Local energies of the spin-½ XY comb

Each cell n ∈ ℤ has spins aₙ and bₙ of length ½ (ħ = 1), and

H = Σₙ [−aˣₙaˣₙ₊₁ − 0.5 (aʸₙaʸₙ₊₁ + aˣₙbˣₙ) − 0.25 aʸₙbʸₙ].

Bound the ground-state energy per cell, e, by Barta's inequality with Jastrow functions.

Bounds are rounded outwards (lower ones down, upper ones and ⟨H⟩ up). Gaps come from the printed bounds.

No off-diagonal element in the z basis is positive. The ground state is then nonnegative, so for any ψ > 0, e is an average of the local energy Hψ/ψ per cell over configurations, and at least its minimum. A pattern lists the sites in the order a₁, b₁, a₂, … and repeats.

For ψ = 1 the local energy is −0.1875 on ↑↑, −0.3125 on ↑↓, −0.25 on ↑↑↑↓, −0.5 on ↑↑↓↑, −0.5625 on ↑↓↓↑ and −23/48 on ↑↓↑↓↓↑, and a search of all patterns finds nothing lower than −0.5625.

For ψ = Πₙ u^(2 bᶻₙaᶻₙ₊₁), lowering aᶻₙ and lowering aᶻₙ₊₁ multiplies ψ by u^(−2bᶻₙ₋₁ − 2bᶻₙ); lowering aᶻₙ and raising aᶻₙ₊₁, by u^(−2bᶻₙ₋₁ + 2bᶻₙ); lowering aᶻₙ and lowering bᶻₙ, by u^(−2bᶻₙ₋₁ − 2aᶻₙ₊₁); lowering aᶻₙ and raising bᶻₙ, by u^(−2bᶻₙ₋₁ + 2aᶻₙ₊₁) (with the values before the move).

pattern | local energy | at u = 16/15
↑↑ | −0.1875u⁻² | −0.1648
↑↓ | −0.3125u² | −0.3556
↑↑↑↓ | −0.25 | −0.2500
↑↑↓↑ | −0.5 | −0.5000
↑↑↓↓ | −0.4375u² | −0.4978
↑↓↓↑ | −0.5625u⁻² | −0.4944

Each piece of the local energy depends on at most four consecutive spins, so a configuration is a path through overlapping words, and the lowest is a cycle. The table shows a few, including the lowest from a search of them all, the pattern ↑↑↓↑, so e ≥ −0.5.

For ψ = Πₙ u^(2 aᶻₙbᶻₙ) v^(2 aᶻₙaᶻₙ₊₁), lowering aᶻₙ and lowering aᶻₙ₊₁ multiplies ψ by u^(−2bᶻₙ − 2bᶻₙ₊₁) v^(−2aᶻₙ₋₁ − 2aᶻₙ₊₂); lowering aᶻₙ and raising aᶻₙ₊₁, by u^(−2bᶻₙ + 2bᶻₙ₊₁) v^(−2aᶻₙ₋₁ + 2aᶻₙ₊₂); lowering aᶻₙ and lowering bᶻₙ, by v^(−2aᶻₙ₋₁ − 2aᶻₙ₊₁); lowering aᶻₙ and raising bᶻₙ, by v^(−2aᶻₙ₋₁ − 2aᶻₙ₊₁).

pattern | local energy | at u = 9/10, v = 8/9
↑↑ | −0.125u⁻²v⁻² − 0.0625v⁻² | −0.2744
↑↓ | −0.1875v⁻² − 0.125u²v⁻² | −0.3654
↑↑↑↓ | −0.25v⁻² | −0.3164
↑↑↓↑ | −0.5v² | −0.3951
↑↑↓↓ | −0.375u⁻²v² − 0.0625v² | −0.4152
↑↑↑↓↓↓ | −5/24 − 0.125u⁻² − 0.0625v² | −0.4120
↑↑↓↑↓↑ | −0.375 − (1/48)v² − (1/24)u²v² | −0.4181
↑↑↑↑↓↓↓↓ | −0.0625 − 0.1875u⁻²v⁻² − 0.0625u⁻²v² | −0.4164
↑↓↑↓↓↑↓↑ | −0.1875 − 0.1875u²v⁻² − 0.0625u²v² | −0.41972

With words of seven spins, the search finds no cycle below the pattern ↑↓↑↓↓↑↓↑, so e ≥ −0.4198.

A matrix-product state of bond dimension 32 gives e ≤ −0.38957. Each row below optimizes one factor for every product of z components of its type and of even degree. Distances count places in the order above. The factors printed above were simplified, so a row of the same type can do better. A gap is the distance to −0.38957 as a fraction of |e| ≈ 0.38957.

products | factors | e ≥ | gap | some lowest patterns | ⟨H⟩ in ψ | time
pairs, distance ≤ 1 | 2 | −0.5 | 28% | ↑↑↓↑, ↑↓↓↑, ↑↓↓↓ | −0.375 | 0.01 s
pairs, distance ≤ 2 | 4 | −0.417 | 7.0% | ↑↑↓↓, ↑↑↑↓↓↓, ↑↑↓↑↓↑ | −0.3878 | 0.01 s
pairs, distance ≤ 3 | 6 | −0.414 | 6.3% | ↑↑↓↓, ↑↓↓↑, ↑↑↑↑↓↓↓↓ | −0.3876 | 0.02 s
pairs, distance ≤ 4 | 8 | −0.402 | 3.2% | ↑↓↓↑, ↑↑↑↑↓↓↓↓, ↑↑↓↓↑↓↓↑ | −0.38925 | 0.05 s
pairs, distance ≤ 5 | 10 | −0.401 | 2.9% | ↑↓↓↑, ↑↑↑↑↓↓↓↓, ↑↓↑↓↓↑↓↑ | −0.38934 | 0.1 s
pairs, distance ≤ 6 | 12 | −0.3979 | 2.1% | ↑↑, ↑↑↑↑↓↓↓↓, ↑↑↓↓↑↓↓↑ | not computed | 0.7 s
degree ≤ 4, distance ≤ 3 | 8 | −0.413 | 6.0% | ↑↑↓↓, ↑↓↓↑, ↑↑↓↑↓↑ | −0.38769 | 0.03 s
degree ≤ 4, distance ≤ 4 | 16 | −0.3978 | 2.1% | ↑↑↓↓, ↑↓↓↑, ↑↑↓↑↓↓↑↓ | −0.38941 | 0.1 s

So local energies and that state give −0.3978 ≤ e ≤ −0.38957. The lower bound comes from the optimized factors of the row “degree ≤ 4, distance ≤ 4”, by a separate certificate that is not printed. For comparison, locally translation-invariant density matrices on eight spins give e ≥ −0.39017 (0.7 s), a gap of 0.00060, which is 14 times narrower than the 0.00823 of local energies. Altogether, with those density matrices, −0.39017 ≤ e ≤ −0.38957.